Josephson array at offset charge 2/5 on the zigzag chain: moment bootstrap

On the infinite zigzag chain (short bonds join i to i + 1, and long bonds i to i + 2), each site has a phase θ and an integer charge n = −i∂/∂θ. A site has 2 short bonds and 2 long bonds. With ν = n − 2/5 and θ_ij = θ_i − θ_j,
H = ½ Σ ν_i² − 0.2 Σ_short cos θ_ij − 0.1 Σ_long cos θ_ij.
Bound the ground-state energy per site, e.

Bounds and proved ranges are rounded outwards (lower ends down, upper ends up). Gaps come from the rounded bounds.

A first lower bound is an uncertainty relation. Let C + iS = 0.2 Σ_short exp i(θ − θ_j) + 0.1 Σ_long exp i(θ − θ_j) around a site, so that C² + S² ≤ 0.36. For A = ν − i(2/3)S, A†A ≥ 0 reads ν² ≥ (2/3)C − (4/9)S². A site's energy is at least ½ν² − ½C ≥ (2/9)C² − (1/6)C − 0.08, so e ≥ −0.11125. Using instead ν² ≥ 0.16 and C ≤ 0.6 gives −0.22.

Trial states give the upper bounds 0.0231 from a mean-field product with ⟨n⟩ = 0.35 and |⟨exp iθ⟩| = 0.63; 0.0150 from a product of clusters of 4 sites; 0.0117, 0.0087, 0.0084 and 0.0082 from matrix-product states of bond dimension 2, 4, 8 and 12.

The bootstrap works with the moments of a large periodic lattice's ground state, which stays a ground state when averaged over the space group, complex conjugation and the global phase. Let 1 be a neighbour of site 0 across a short bond and 2 be a neighbour across a long bond, with a prime for another such neighbour, and average over the choices. Products are Weyl-ordered. Then
e = ½⟨ν²⟩ − 0.2⟨cos(θ₀ − θ₁)⟩ − 0.1⟨cos(θ₀ − θ₂)⟩.
Minimizing this under constraints that the ground state obeys gives a lower bound. For any operators O, the matrix ⟨O†O′⟩ is positive (positivity), and ⟨[H, O]⟩ = 0 (stationarity). As no O can lower the energy, the matrix G(O, O′) = ½⟨O†[H, O′] + O′†[H, O]⟩ is positive too (stability). For example,
⟨[H, ν₀ exp i(θ₀ − θ₁)]⟩ = −0.1 − 0.1⟨cos(θ₁ − θ₁′)⟩ − 0.1⟨cos(θ₁ − θ₂)⟩ − ⟨ν₀ν₁ cos(θ₀ − θ₁)⟩ + ⟨ν₀² cos(θ₀ − θ₁)⟩ + 0.1⟨cos(2θ₀ − 2θ₁)⟩ + 0.1⟨cos(2θ₀ − θ₁ − θ₁′)⟩ + 0.1⟨cos(2θ₀ − θ₁ − θ₂)⟩ = 0
⟨[H, ν₀ exp i(θ₀ − θ₂)]⟩ = −0.05 − 0.2⟨cos(θ₁ − θ₂)⟩ − 0.05⟨cos(θ₂ − θ₂′)⟩ − ⟨ν₀ν₂ cos(θ₀ − θ₂)⟩ + ⟨ν₀² cos(θ₀ − θ₂)⟩ + 0.05⟨cos(2θ₀ − 2θ₂)⟩ + 0.2⟨cos(2θ₀ − θ₁ − θ₂)⟩ + 0.05⟨cos(2θ₀ − θ₂ − θ₂′)⟩ = 0
G(exp(iθ), exp(iθ)) = 1/2 + ⟨ν⟩
G(exp(−iθ), exp(−iθ)) = 1/2 − ⟨ν⟩
G(exp i(θ₀ − θ₁), exp i(θ₀ − θ₁)) = 1

The first rung is positivity for the operators 1, ν₀, and ν_j and exp ±iθ_0j for the 4 neighbours j of site 0. Later rungs add stationarity and stability, which grow with the moments in use, and these groups of operators (not counting any that the first rung has):
phases (29 operators): exp iθ within seven steps
far (42 operators): ν and exp iθ_ij on bonds with an end within two steps
two-step (20 operators): exp iθ_ik for two-step paths ijk that contain site 0
doubles (44 operators): exp 2iθ_ij on bonds at site 0, and exp ±i(θ_ji + θ_jk) for paths ijk that contain site 0
kicks (52 operators): exp iθ_i times 1, ν_i, ν_j or exp iθ_ij, and adjoints, on the same bonds
currents (16 operators): ν_i exp ±iθ_ij there
integers: ⟨O†N(N − 1)O′⟩ is positive for phase factors O, as N = n₀ or n₀ + n_j is a whole number
Each dual certificate is checked in interval arithmetic. Its residual is controlled by a priori bounds from ⟨ν²⟩ ≤ 0.77, which holds because e is at most the energy of n = 0.

Each row keeps the earlier constraints. Where there was a choice, the first column shows the gap that each candidate would leave, and the best was taken. Gaps to 0.0082 are relative to the best trial state's gain over the state n = 0, which is 0.08 − 0.0082 = 0.0718.
gap if added | added | moments | largest matrix | e ≥ | gap | seconds (other candidates excluded)
– | first rung | 23 | 14 | −0.0773 | 119% | 0.02
phases 119%, far 112%, two-step 106%, doubles 84%, kicks 78%, currents 79%, integers 93%, stationarity 119%, stability 119% | kicks | 85 | 26 | −0.0478 | 78% | 0.05
phases 78%, far 77%, two-step 76%, doubles 78%, currents 78%, integers 36%, stationarity 76%, stability 78% | integers | 151 | 26 | −0.0177 | 36% | 0.1
phases 36%, far 35%, two-step 36%, doubles 36%, currents 29%, stationarity 32%, stability 36% | currents | 155 | 30 | −0.0128 | 29% | 0.2
phases 29%, far 23%, two-step 23%, doubles 26%, stationarity 28%, stability 29% | two-step | 428 | 50 | −0.0082 | 23% | 0.4
phases 23%, far 21%, doubles 21%, stationarity 22%, stability 23% | doubles | 683 | 94 | −0.0066 | 21% | 0.9
phases 21%, far 19%, stationarity 19%, stability 21% | far | 974 | 130 | −0.0051 | 19% | 2
phases 19%, stationarity 17%, stability 19% | stationarity | 974 | 130 | −0.0039 | 17% | 2
phases 17%, stability 17% | phases | 1079 | 130 | −0.0039 | 17% | 2
– | stability | 1442 | 130 | −0.0039 | 17% | 3
The last rung has 98 stationarity equations. Its gap is 63% without integers, 27% without currents, 19% without doubles, 19% without far, 19% without stationarity, 18% without two-step and still 17% without any one of phases, kicks or stability.

Some optimal moments of the first and last rungs follow. They are uncertified, and quantities at an optimum use their unrounded values. Extremizing a moment on the last rung, with the energy held below the best trial state's, proves a range for it. A dash marks a first-rung moment that isn't in e.
moment | first rung | last rung | proved range
⟨ν⟩ | – | −0.06 | −0.24 to 0.14
⟨ν²⟩ | 0.115 | 0.269 | 0.228 to 0.321
⟨cos(θ₀ − θ₁)⟩ | 0.46 | 0.47 | 0.36 to 0.53
⟨cos(θ₀ − θ₂)⟩ | 0.44 | 0.44 | 0.29 to 0.50
⟨ν₀ν₁⟩ | – | −0.06 | −0.15 to 0.04
⟨cos(2θ₀ − 2θ₁)⟩ | – | 0.04 | −0.01 to 0.10
The mean charge ⟨n⟩ = ⟨ν⟩ + 2/5 is strictly between 0 and 1, which excludes a Mott insulator of integer filling. In all, −0.0039 ≤ e ≤ 0.0082.

With kicks, integers, currents, two-step and doubles added, at other Josephson couplings:
factor | e ≥ | trial state's e | ⟨ν⟩
1/4 | 0.07819 | 0.07835 | −0.401 to −0.375
1/2 | 0.0583 | 0.0655 | −0.34 to 0.03
2 | −0.169 | −0.143 | −0.26 to 0.23
4 | −0.559 | −0.534 | −0.23 to 0.23